Closed-walk bounds for the Γ-matrix Kitaev model on a bond-depleted diamond lattice, K = (3, 3, 1, 3)

Spins 3/2, each with five anticommuting Hermitian matrices Γ that square to 1, sit on an infinite diamond lattice with 1/6 of its bonds removed. Its 3D cell has six sites (A1, A2, B, C1, C2, D), and C2(0,1,1) is C2 shifted by (0,1,1) cells. Each cell's ten bonds form four symmetry classes:
class 1, K₁ = 3: A1–B, A2–B (making three-site paths)
class 2, K₂ = 3: A1–C2(0,1,1), A2–C1(0,0,−1) (making dimers)
class 3, K₃ = 1: B–D, B–D(1,0,0) (making chains)
class 4, K₄ = 3: A1–C1, A1–C1(1,0,0), A2–C2, A2–C2(−1,0,0) (making chains)
A site uses a different Γ for each of its bonds in H = Σ K ΓᵢΓⱼ. Bound the ground-state energy per site, e, without assuming a flux sector.

Bounds are rounded outwards (lower ones down, upper ones up). Gaps come from the printed bounds.

Kitaev's mapping turns H into free Majorana fermions with conserved bond signs uᵢⱼ = −uⱼᵢ = ±1. For the best signs, e = −⟨|ε|⟩/2, averaged over the eigenvalues ε of Mᵢⱼ = iKuᵢⱼ. Row sums show |ε| ≤ 12. The moments μₙ = ⟨εⁿ⟩ count closed walks, and odd loops cancel against their reverses. Let w₁, w₂, w₃, w₄ be the mean product of iu around these loops, from −1 (π flux) to 1:
w₁: A1–C1–A2(0,0,1)–C2(0,0,1)–A2(1,0,1)–C1(1,0,0), two hexagons a cell
w₂: A2–B–D(1,0,0)–B(1,0,0)–A2(1,0,0)–C2, two hexagons a cell
w₃: A1–B–A2–C2–A2(1,0,0)–B(1,0,0)–A1(1,0,0)–C1(1,0,0), one octagon a cell
w₄: A1–C1–A2(0,0,1)–B(0,0,1)–D(1,0,1)–B(1,0,1)–A2(1,0,1)–C1(1,0,0), two octagons a cell
With ΣK² = 36 at A1, 20 at B, 27 at C1 and 2 at D,
  μ₂ = 74/3
  μ₄ = 1268
  μ₆ = 229736/3 + 2916w₁ + 324w₂
  μ₈ = 15017452/3 + 524880w₁ + 44496w₂ + 17496w₃ + 3888w₄
  μ₁₀ = 343235688 + 65216340w₁ + 4634820w₂ + 3630420w₃ + 719280w₄ + 1666980v
where −1 ≤ v ≤ 1 averages the 14 further loops a cell that 10 steps can trace.

Cauchy–Schwarz gives e ≥ −√μ₂/2 ≥ −2.4833. An even polynomial that touches t = |ε| from above at 3 and 8 uses more:
  83520 + 13465t² − 170t⁴ + t⁶ − 63888t = (t − 3)²(t − 8)²(145 + 22t + t²) ≥ 0.
Averaging gives 63888⟨|ε|⟩ ≤ 830026/3 + 2916w₁ + 324w₂, which is at most 839746/3, at w₁ = 1 and w₂ = 1. So e ≥ −419873/191664 > −2.1907.

For a trial sector, take u = 1 along each bond as listed, but −1 on B–D(1,0,0), A1–C1, A2–C2(−1,0,0), B(0,0,1)–D(1,0,1), A1(0,0,1)–C1(0,0,1) and A2(0,0,1)–C2(0,0,1), repeated by (1,1,2), (1,0,0) and (0,1,0). Then w₁ = 1, w₂ = 1, w₃ = 1 and w₄ = 1, and this sector has μ₄ = 1268 and μ₆ = 239456/3. Hölder's inequality gives e ≤ −√(μ₂³/μ₄)/2 ≤ −1.7201, and polynomials under |ε| of degree 8, 12, 16 and 32 give −1.8969, −1.9527, −1.9814 and −2.0226. An uncertified band sum is −2.0417.

Any even polynomial above |ε| on [0, 12] bounds e from below once every loop is given its worst flux. A linear program picks one of each degree, and Sturm's theorem checks it. The last two columns describe the uncertified optimum, and like the gap they use the loop relations.
degree | loop types | e ≥ | with loop relations | relative gap to −2.0226 | touches at t | w₁, w₂, w₃, w₄
2 | 0 | −2.4833 | −2.4833 | 23% | 5.0 | –
4 | 0 | −2.3563 | −2.3563 | 16% | 4.4, 12.0 | –
6 | 2 | −2.1903 | −2.1903 | 8.3% | 2.9, 8.1 | 1, 1
8 | 4 | −2.1688 | −2.1658 | 7.1% | 2.6, 7.7, 12.0 | 1, 1, 1, 1
10 | 9 | −2.1227 | −2.1125 | 4.4% | 1.9, 6.2, 9.0 | 1, 1, 1, 1
12 | 27 | −2.1169 | −2.1042 | 4.0% | 1.8, 5.9, 8.8, 12.0 | 1, 1, 1, 1
14 | 84 | −2.1053 | −2.0831 | 3.0% | 1.4, 5.0, 7.5, 9.3 | 1, 1, 1, 1
16 | 304 | −2.1048 | −2.0796 | 2.8% | 1.4, 4.9, 7.3, 9.2, 12.0 | 1, 1, 1, 1
Loops of types 1 and 2 merge into one of type 4, whose sign is their product. That relation requires w₁ + w₂ − w₄ ≤ 1. Without the relations, the optimum at degree 8 has w₁ = 1, w₂ = 1 and w₄ = −1, which makes the left side 3.

The best lower bound is the table's entry for degree 16 with loop relations, from a separate polynomial that isn't printed. So −2.0796 ≤ e ≤ −2.0226. The 0.057 between the bounds is too wide for this energy argument to fix the sign of w₁, w₂ or w₃. Only w₁, w₂ and w₃ were tested in this way.